Moment hierarchy for the spin-1/2 anisotropic XY model on the J₁–J₂ pyrochlore lattice, J = (−1, 1), η = 0.25

Spins 1/2 with Pauli matrices X, Y, Z sit on the infinite J₁–J₂ pyrochlore lattice. Its 3D cell has four sites (A1 to A4), and A2(0,0,1) is A2 shifted by (0,0,1) cells. Each cell's 36 bonds form two symmetry classes:
class 1, J₁ = −1: A1–A2, A1–A2(0,0,1), A1–A3, A1–A3(1,0,0), A1–A4, A1–A4(0,1,0), A2–A3(1,0,0), A2–A3(0,0,−1), A2–A4(0,1,0), A2–A4(0,0,−1), A3–A4, A3–A4(−1,1,0) (first neighbours, making a connected net)
class 2, J₂ = 1: A1–A2(−1,0,0), A1–A2(0,−1,0), A1–A2(1,0,1), A1–A2(0,1,1), A1–A3(0,1,0), A1–A3(0,0,−1), A1–A3(1,−1,0), A1–A3(1,0,1), A1–A4(1,0,0), A1–A4(0,0,−1), A1–A4(−1,1,0), A1–A4(0,1,1), A2–A3, A2–A3(0,1,0), A2–A3(1,0,−1), A2–A3(1,−1,−1), A2–A4, A2–A4(1,0,0), A2–A4(0,1,−1), A2–A4(−1,1,−1), A3–A4(−1,0,0), A3–A4(0,1,0), A3–A4(−1,0,−1), A3–A4(0,1,1) (second neighbours, making a connected net)
H = Σ J (XᵢXⱼ + η YᵢYⱼ) counts each bond once, with η = 0.25. Bound the ground-state energy per site, e.

Bounds and proved ranges are rounded outwards (lower ends down, upper ends up). Gaps and percentages come from the printed numbers.

Let x₁, x₂ be the means of ⟨XX⟩ over each class and y₁, y₂ those of ⟨YY⟩ over each class. Then e = −3x₁ + 6x₂ − 0.75 y₁ + 1.5 y₂. One bond splits into blocks with ZZ = −1 and 1, with levels −1.25, 1.25, −0.75, 0.75. Term by term, e ≥ −9 × 1.25 = −11.2500.

Any state bounds e from above. These repeat a unit along the given cell vectors, perhaps with commuting or disjoint gates on top, so that interval arithmetic can evaluate them on the infinite lattice.
optimized unit | repeated by | e ≤
eight unentangled spins | (1,0,0) (1,−1,1) (0,1,1) | −3 + 10⁻⁶
eight spins with 72 commuting gates exp(−iθSᶻSᶻ), one a bond, in local axes | (1,0,0) (1,−1,1) (0,1,1) | −3.0253
one 16-site cluster | (1,1,1) (1,0,2) (1,−1,−1) | −3.0105
one 16-site cluster joined by four 4-site gates | (1,1,1) (1,0,2) (1,−1,−1) | −3.0155

The matrix ⟨P†Q⟩ over any list of operators is positive semidefinite in every state. A ground state averaged over symmetries keeps its energy, so entries can be equated under translations and 48 point operations, and many vanish or coincide by spin symmetries and time reversal. Optimizing over the remaining entries, or moments, is a semidefinite program, whose dual certificate is verified in interval arithmetic. The list is centred on A1, with 1 included, and reach is the sum of an operator's sites' distances from the centre, in bonds. For example, with A1, A2, A2(−1,0,0), A3 as sites 0 to 3, the matrix's real part includes
P \ Q | X₀ | X₁ | X₂ | iZ₀Y₂ | iZ₀Y₃
X₀ | 1 | x₁ | x₂ | y₂ | y₁
X₁ | x₁ | 1 | ⟨X₁X₂⟩ | 0 | 0
X₂ | x₂ | ⟨X₁X₂⟩ | 1 | −⟨Z₀Z₂⟩ | 0
iZ₀Y₂ | y₂ | 0 | −⟨Z₀Z₂⟩ | 1 | y₁
iZ₀Y₃ | y₁ | 0 | 0 | y₁ | 1

rung | operators added (how many) | moments | e ≥ | relative gap to −3.0253 | uncertified x₁, x₂, y₁, y₂ | seconds
1 | X, Y, Z to reach 1 (57); H's own bond strings to reach 1 (36) | 30 | −3.3628 | 11% | 0.17, −0.44, 0.07, −0.11 | <0.1
2 | X, Y, Z to reach 2 (309); H's own bond strings to reach 2 (132) | 549 | −3.2246 | 6.6% | 0.32, −0.33, 0.08, −0.15 | 0.7
3 | other Pauli strings on bonds to reach 1 (126) | 675 | −3.1239 | 3.3% | 0.32, −0.33, 0.07, −0.07 | 1
4 | other Pauli strings on bonds to reach 2 (462) | 2004 | −3.1211 | 3.2% | 0.32, −0.33, 0.07, −0.07 | 5

Starting from rung 3's −3.1239, each group of operators is either dropped or extended by one shell:
operators | e ≥ if dropped | next reach (how many) | moments | e ≥ if extended
X, Y, Z | −3.2159 | not run | – | –
H's own bond strings | −3.2840 | not run | – | –
other Pauli strings on bonds | −3.2246 | 2 (462) | 2004 | −3.1211
Dropping H's own bond strings costs most, 0.1601 or 162% of that rung's gap.

Rung 4 raises the −11.2500 found by hand to −3.1211, with a separate certificate that isn't printed. So −3.1211 ≤ e ≤ −3.0253, which is 0.0253 to 0.1211 below the unentangled state's −3. Minimizing and maximizing a mean under rung 3 and e ≤ −3.0253 bounds it too.
symmetry-averaged mean | rung 4, uncertified | best trial state | proved range
x₁ | 0.325 | 0.331 | 0.258 to 0.353
x₂ | −0.332 | −0.331 | −0.334 to −0.291
y₁ | 0.068 | 0.022 | not run
y₂ | −0.069 | −0.022 | −0.142 to 0.028
XX on A1–A1(1,0,0) (2 steps) | −0.231 | not run | −0.349 to −0.097
XX on A1–A1(1,−1,0) (2 steps) | −0.353 | not run | −0.388 to −0.264

At other values of η, rung 3 and a state with commuting gates, its repeating unit and angles chosen afresh for each row, give these bounds, beside the rung's uncertified means:
η | e ≥ | e ≤ | relative gap | x₁ | x₂ | y₁ | y₂ | XX on A1–A1(1,0,0)
−0.35 | −3.1927 | −3.0493 | 4.7% | 0.32 | −0.33 | −0.07 | 0.07 | −0.23
−0.15 | −3.0652 | −3.0091 | 1.9% | 0.33 | −0.33 | −0.07 | 0.07 | −0.23
0.05 | −3.0118 | −3.0010 | 0.36% | 0.33 | −0.33 | 0.05 | −0.04 | −0.24
0.45 | −3.2567 | −3.0813 | 5.7% | 0.30 | −0.33 | 0.08 | −0.09 | −0.23
0.65 | −3.4579 | −3.1669 | 9.2% | 0.23 | −0.33 | 0.12 | −0.15 | −0.21
1.05 | −4.1153 | −3.5138 | 17% | 0.13 | −0.24 | 0.14 | −0.29 | −0.14